29 free fermions in a floor plan of eight rectangles

· · A · ·
· · B C D
E F G · ·
· H · · ·

The lettered columns are 2, 1, 1, 1 and 3 wide, and the rows, from the top, 2, 2, 2 and 1 high. Spinless fermions fill the lowest 29 levels λₙ of the continuum −∇² in their union, which has hard walls. Bound each level and the total energy. Which particle numbers close a shell?

Bounds, including those on the gaps between levels, are rounded outwards (lower ones down, upper ones up). Gaps and percentages come from the printed bounds.

With area 21, the Li–Yau bound on the sum is 2π×29²/21 ≥ 251.6. Cutting the region into rectangles, and freeing each side that isn't entirely wall, lowers every level. A rectangle's levels are π² times the sum of (half-waves/length)² along x and y:

piece | size | hard on | levels/π²
A | 1×2 | left, right, top | 1 + (1/4)² = 17/16; 1 + (3/4)² = 25/16; too high: 1 + (5/4)² = 41/16
B | 1×2 | left | (1/2)² + 0 = 1/4; (1/2)² + (1/2)² = 1/2; (1/2)² + 1 = 5/4; too high: (3/2)² + 0 = 9/4
CD | 4×2 | right, bottom, top | (1/8)² + (1/2)² = 17/64; (3/8)² + (1/2)² = 25/64; (5/8)² + (1/2)² = 41/64; (1/8)² + 1 = 65/64; (7/8)² + (1/2)² = 65/64; (3/8)² + 1 = 73/64; (5/8)² + 1 = 89/64; (9/8)² + (1/2)² = 97/64; (7/8)² + 1 = 113/64; (11/8)² + (1/2)² = 137/64; too high: (1/8)² + (3/2)² = 145/64
EF | 3×2 | left, top | (1/6)² + (1/4)² = 13/144; (1/2)² + (1/4)² = 5/16; (1/6)² + (3/4)² = 85/144; (5/6)² + (1/4)² = 109/144; (1/2)² + (3/4)² = 13/16; (5/6)² + (3/4)² = 181/144; (7/6)² + (1/4)² = 205/144; (1/6)² + (5/4)² = 229/144; (1/2)² + (5/4)² = 29/16; (7/6)² + (3/4)² = 277/144; too high: (5/6)² + (5/4)² = 325/144
G | 1×2 | right, bottom | (1/2)² + (1/4)² = 5/16; (1/2)² + (3/4)² = 13/16; (1/2)² + (5/4)² = 29/16; too high: (3/2)² + (1/4)² = 37/16
H | 1×1 | left, right, bottom | 1 + (1/2)² = 5/4; too high: 1 + (3/2)² = 13/4

Hard partitions raise every level:

piece | size | levels/π²
A | 1×2 | 1 + (1/2)² = 5/4; 1 + 1 = 2; too high: 1 + (3/2)² = 13/4
BCD | 5×2 | (1/5)² + (1/2)² = 29/100; (2/5)² + (1/2)² = 41/100; (3/5)² + (1/2)² = 61/100; (4/5)² + (1/2)² = 89/100; (1/5)² + 1 = 26/25; (2/5)² + 1 = 29/25; 1 + (1/2)² = 5/4; (3/5)² + 1 = 34/25; (4/5)² + 1 = 41/25; (6/5)² + (1/2)² = 169/100; 1 + 1 = 2; (7/5)² + (1/2)² = 221/100; (1/5)² + (3/2)² = 229/100; (2/5)² + (3/2)² = 241/100; (6/5)² + 1 = 61/25; too high: (3/5)² + (3/2)² = 261/100
EFG | 4×2 | (1/4)² + (1/2)² = 5/16; (1/2)² + (1/2)² = 1/2; (3/4)² + (1/2)² = 13/16; (1/4)² + 1 = 17/16; (1/2)² + 1 = 5/4; 1 + (1/2)² = 5/4; (3/4)² + 1 = 25/16; (5/4)² + (1/2)² = 29/16; 1 + 1 = 2; (1/4)² + (3/2)² = 37/16; (1/2)² + (3/2)² = 5/2; (3/2)² + (1/2)² = 5/2; too high: (5/4)² + 1 = 41/16
H | 1×1 | 1 + 1 = 2; too high: 1 + 2² = 5

Crouzeix–Raviart levels μₙ on triangles of diameter at most h give 1/λₙ ≤ 1/μₙ + (0.1893h)² (Liu). This proves λ₃₅ ≥ 27, which lets the Lehmann–Goerisch method turn 34 piecewise polynomial Ritz functions into lower bounds. Level by level, there are four lower bounds and two upper ones:

n | ≥ cut | ≥ enclosing 8×7 box | ≥ Liu | ≥ Lehmann | ≤ Ritz | ≤ partitioned
1 | 0.89 | 0.35 | 2.79 | 2.8071 | 2.8072 | 2.87
2 | 2.46 | 0.81 | 2.84 | 2.8664 | 2.8665 | 3.09
3 | 2.62 | 0.95 | 3.88 | 3.9059 | 3.9060 | 4.05
4 | 3.08 | 1.42 | 4.69 | 4.7266 | 4.7267 | 4.94
5 | 3.08 | 1.58 | 5.74 | 5.7876 | 5.7877 | 6.03
6 | 3.85 | 1.96 | 7.45 | 7.5499 | 7.5500 | 8.02
7 | 4.93 | 2.19 | 8.40 | 8.4782 | 8.4784 | 8.79
8 | 5.82 | 2.42 | 8.74 | 8.8727 | 8.8729 | 10.27
9 | 6.32 | 2.66 | 9.36 | 9.5044 | 9.5045 | 10.49
10 | 7.47 | 3.20 | 10.45 | 10.5545 | 10.5547 | 11.45
11 | 8.01 | 3.27 | 11.14 | 11.2689 | 11.2690 | 12.34
12 | 8.01 | 3.37 | 11.59 | 11.7150 | 11.7152 | 12.34
13 | 10.02 | 3.83 | 12.02 | 12.1630 | 12.1631 | 12.34
14 | 10.02 | 4.05 | 12.16 | 12.3133 | 12.3134 | 12.34
15 | 10.48 | 4.28 | 12.46 | 12.6210 | 12.6211 | 13.43
16 | 11.25 | 4.61 | 13.42 | 13.6376 | 13.6378 | 15.43
17 | 12.33 | 4.66 | 14.94 | 15.1599 | 15.1601 | 16.19
18 | 12.33 | 5.18 | 15.30 | 15.5500 | 15.5501 | 16.68
19 | 12.40 | 5.65 | 15.94 | 16.1766 | 16.1769 | 17.89
20 | 13.72 | 5.66 | 16.80 | 17.1065 | 17.1068 | 19.74
21 | 14.05 | 5.69 | 17.46 | 17.7247 | 17.7251 | 19.74
22 | 14.95 | 5.75 | 18.11 | 18.4341 | 18.4345 | 19.74
23 | 15.42 | 6.35 | 19.38 | 19.7389 | 19.7394 | 19.74
24 | 15.69 | 6.42 | 20.28 | 20.7368 | 20.7372 | 21.82
25 | 17.42 | 7.07 | 21.34 | 21.7558 | 21.7576 | 22.61
26 | 17.88 | 7.36 | 21.46 | 21.9194 | 21.9210 | 22.83
27 | 17.88 | 7.40 | 22.31 | 22.7452 | 22.7504 | 23.79
28 | 18.98 | 7.50 | 22.62 | 23.0786 | 23.0824 | 24.09
29 | 21.12 | 7.75 | 23.48 | 23.9665 | 23.9733 | 24.68

Below, bracketing sums the cut and partitioned columns, and the finer Liu row and the last row sum theirs. The other rows are separate runs. Rows with a polynomial degree use Lehmann–Goerisch and Ritz, on meshes that are plain or graded towards the re-entrant corners. Liu's totals are compared with the last upper bound.

method | size | total ≥ | total ≤ | gap/upper | time
bracketing | 6 and 4 pieces | 302 | 418 | 28% | –
Liu, h = 0.50 | 652 edges | 316.3 | – | 19% | 0.1 s
Liu, h = 0.13 | 10816 edges | 386.5 | – | 1.6% | 2.7 s
degree 2 | 197 functions | no bound, as Ritz value 34 is 30.69 | 424.5 | – | 20 ms
degree 3 | 466 functions | no bound, as Ritz value 34 is 27.20 | 395.5 | – | 50 ms
degree 3, graded | 1066 functions | no bound, as Ritz value 34 is 27.05 | 394.5 | – | 0.1 s
degree 5, graded | 4746 functions | 392.865 | 392.889 | 0.0061% | 1.0 s

With λ₃₀ ≥ 24.4890, the lower bounds' mean spacing is 0.748. The widest proved gaps follow five particles (at least 1.76, or 2.4 spacings), 16 particles (at least 1.52, or 2.0 spacings) and 22 particles (at least 1.30, or 1.7 spacings). Even the narrowest, after one particle, is at least 0.059, so all 29 levels are simple.